Choosing moments to bound the energy of a C₁₀H₁₀ hydrocarbon with one square in the Pariser–Parr–Pople model

The molecule is C₁₀H₁₀, with the SMILES C=CC=CC=CC1=CC=C1. Its 10 carbons, numbered in that order, have one π orbital each, and the 10 bonds are 1–2–…–10 and 7–10. The Hamiltonian is H = −Σ tᵢⱼhᵢⱼ + U Σ nᵢ↑nᵢ↓ + Σ Vᵢⱼ(nᵢ − 1)(nⱼ − 1), where hᵢⱼ = Σσ (c†ᵢσ cⱼσ + h.c.) hops along a bond. The hopping tᵢⱼ is 2.6 eV on 1–2, 3–4 and 5–6, 2.2 eV on 2–3, 4–5 and 6–7, and 2.4 eV on the other bonds, with U = 11.26 eV. The geometry is idealized as flat, with bonds of 1.4 Å, regular rings, radial bonds from the rings and 120° angles in the chains; 1–2–3–4, 2–3–4–5, 3–4–5–6, 4–5–6–7 and 5–6–7–10 are trans. The last sum has each pair of atoms once. At r Å apart, Vᵢⱼ is Ohno's form U/√(1 + (Ur/14.4)²) rounded to 0.01 eV, which at the shortest distances gives 7.59 eV at 1.40 Å, 6.11 eV at 1.98 Å and 5.25 eV at 2.425 Å.

E₀ is the lowest energy of this finite lattice model with 10 π electrons. Which of 11 families of constraints raise a lower bound on it most?

Bounds are rounded outwards (lower ones down, upper ones up). Unless stated otherwise, gaps and percentages come from the printed numbers.

The Hückel levels are ±5.220, ±4.275, ±3.106, ±1.632 and 0 (twice) eV, so 10 free electrons leave an open shell, with two in the two orbitals at 0 eV, at a total of −28.47 eV. With the interaction, the best determinant found, which breaks spin symmetry with |n↑ − n↓| up to 0.65, gives E₀ ≤ −19.292 eV, and a Lanczos vector of spin 0 over 63,504 determinants gives E₀ ≤ −20.522 eV. Their difference, 1.230 eV, serves as the correlation energy.

A ground state makes the matrix ⟨A†B⟩ positive semidefinite for A, B in any list of operators, and has ⟨A†(Σnᵢ − 10)⟩ = 0, so the least ⟨H⟩ under these conditions is a lower bound. The first list has 1, cᵢσ, nᵢ, nᵢ↑nᵢ↓, cᵢ↑cᵢ↓, the spins Sᵢ and their adjoints. Averaging over spin rotations and particle–hole conjugation leaves 215 unknown moments, and the bound is −28.467 eV, which up to rounding is no better than dropping the interaction. No state has the optimal moments found. They make atom 2 empty, single and double with probabilities p₀ = 0.000, p₁ = 1.000 and p₂ = 0.000, for which Cauchy–Schwarz limits √(⟨h₁₂⟩² + ⟨h₂₃⟩²) to √(8p₁)(√p₀ + √p₂) = 0.00, yet they have √(1.769² + 0.889²) = 1.98.

At atom 7 the equations of motion are
  [c₇↑, H] = −2.2c₆↑ − 2.4c₈↑ − 2.4c₁₀↑ + 11.26n₇↓c₇↑ + φc₇↑,
  [n₇↓c₇↑, H] = 11.26n₇↓c₇↑ + φn₇↓c₇↑ − 2.2(n₇↓c₆↑ − S⁻₇c₆↓ + c†₆↓c₇↑c₇↓) − 2.4(n₇↓c₈↑ − S⁻₇c₈↓ + c†₈↓c₇↑c₇↓) − 2.4(n₇↓c₁₀↑ − S⁻₇c₁₀↓ + c†₁₀↓c₇↑c₇↓),
where φ = 7.59(n₆ − 1) + 7.59(n₈ − 1) + 7.59(n₁₀ − 1) + 6.11(n₉ − 1) + … is the potential of the other atoms.
They suggest some of these 11 candidates, each taken together with adjoints, spin-rotated images and i ↔ j:
- Hubbard operators: nᵢ↓cᵢ↑ on the 10 atoms
- spin-flip hops: c†ᵢ↑cⱼ↓ on the 10 bonds
- singlet pairs: cᵢ↑cⱼ↓ − cᵢ↓cⱼ↑ on the 10 bonds
- spin-dressed electrons: Sᶻᵢcⱼ↑ + S⁻ᵢcⱼ↓ on the 10 bonds
- charge-dressed electrons: nᵢcⱼ↑ on the 10 bonds
- pair-dressed holes: c†ⱼ↓cᵢ↑cᵢ↓ on the 10 bonds
- electron triples: cᵢ↑cᵢ↓cⱼ↑ on the 10 bonds
- exchange operators: Sᵢ·Sⱼ on the 10 bonds
- distant pairs: cᵢσ cₖσ′ on the 9 pairs i, k two bonds apart
- two-site density matrices: ρ ⪰ 0 on the 10 bonds
- three-site density matrices: ρ ⪰ 0 on the 11 connected triples

Each round tries every candidate left. The table gives the share of the remaining gap that it closes, and the best is kept. A row ends when its family is kept. Nothing tried in round 6 reaches 2%, so we stop there. Figures for sets whose bounds aren't printed use unrounded values.

candidate | round 1 | round 2 | round 3 | round 4 | round 5 | round 6
Hubbard operators | 54% | 41% | 20%
spin-flip hops | 4% | 5% | 0% | 0% | 0% | 0%
singlet pairs | 30% | 16% | 10% | 3% | 1% | 0.4%
spin-dressed electrons | 0% | 44%
charge-dressed electrons | 41% | 19% | 14% | 28%
pair-dressed holes | 31% | 22% | 6% | 7% | 14%
electron triples | 0% | 10% | 3% | 0.5% | 0.2% | 0%
exchange operators | 0% | 1% | 0% | 0% | 0% | <0.1%
distant pairs | 0% | 2% | 0.2% | 0.1% | 0% | 0%
two-site density matrices | 22% | 0% | 0% | 0% | 0% | 0%
three-site density matrices | 57%

round | added | moments | largest block | seconds for the kept set | E₀ ≥ | gap/correlation energy
1 | three-site density matrices | 617 | 11 | 1.1 | −23.965 | 280%
2 | spin-dressed electrons | 743 | 30 | 1.2 | −22.448 | 157%
3 | Hubbard operators | 838 | 40 | 1.7 | −22.065 | 125%
4 | charge-dressed electrons | 1158 | 60 | 2.9 | −21.634 | 90%
5 | pair-dressed holes | 1614 | 80 | 6.3 | −21.479 | 78%

The spin-dressed electrons work together with the three-site density matrices: they raise the bound by under 0.001 eV in round 1, but by 1.517 eV in round 2. Once the three-site density matrices are in, the gain from charge-dressed electrons falls from 3.219 eV to 0.642 eV. Leaving one family out of the final set multiplies its gap by 1.35 (three-site density matrices), 1.31 (spin-dressed electrons), 1.56 (Hubbard operators), 1.50 (charge-dressed electrons) and 1.16 (pair-dressed holes).

Here are some uncertified moments of the optima found, beside the trial state's.

moment | round 1 | round 2 | round 5 | trial state
⟨n₁↑n₁↓⟩ | 0.153 | 0.159 | 0.161 | 0.162
⟨n₂↑n₂↓⟩ | 0.184 | 0.193 | 0.187 | 0.183
⟨n₃↑n₃↓⟩ | 0.146 | 0.170 | 0.177 | 0.177
⟨n₄↑n₄↓⟩ | 0.151 | 0.178 | 0.189 | 0.182
⟨n₅↑n₅↓⟩ | 0.144 | 0.177 | 0.188 | 0.175
⟨h₁₂⟩ | 1.558 | 1.629 | 1.696 | 1.759
⟨h₂₃⟩ | 1.073 | 0.950 | 0.786 | 0.681
⟨h₃₄⟩ | 1.408 | 1.412 | 1.517 | 1.621
⟨h₄₅⟩ | 1.156 | 1.089 | 0.949 | 0.760
⟨h₅₆⟩ | 1.360 | 1.343 | 1.438 | 1.528
⟨S₁·S₂⟩ | −0.355 | −0.373 | −0.409 | −0.440
⟨S₂·S₃⟩ | −0.183 | −0.136 | −0.111 | −0.078
⟨S₃·S₄⟩ | −0.353 | −0.272 | −0.336 | −0.380
⟨S₄·S₅⟩ | −0.214 | −0.153 | −0.147 | −0.101

The mean occupations per one-electron orbital, each rounded on its own, are:

level | round 1 | round 2 | round 5 | trial state
−5.220 | 1.996 | 1.979 | 1.973 | 1.960
−4.275 | 1.999 | 1.968 | 1.971 | 1.961
−3.106 | 1.989 | 1.966 | 1.956 | 1.930
−1.632 | 1.959 | 1.957 | 1.885 | 1.838
0.000 | 1.000 | 1.000 | 1.000 | 1.000
1.632 | 0.041 | 0.043 | 0.115 | 0.162
3.106 | 0.011 | 0.034 | 0.044 | 0.070
4.275 | 0.001 | 0.032 | 0.029 | 0.039
5.220 | 0.003 | 0.021 | 0.027 | 0.040

With the multipliers checked in interval arithmetic, the families kept give −21.479 ≤ E₀ ≤ −20.522 eV.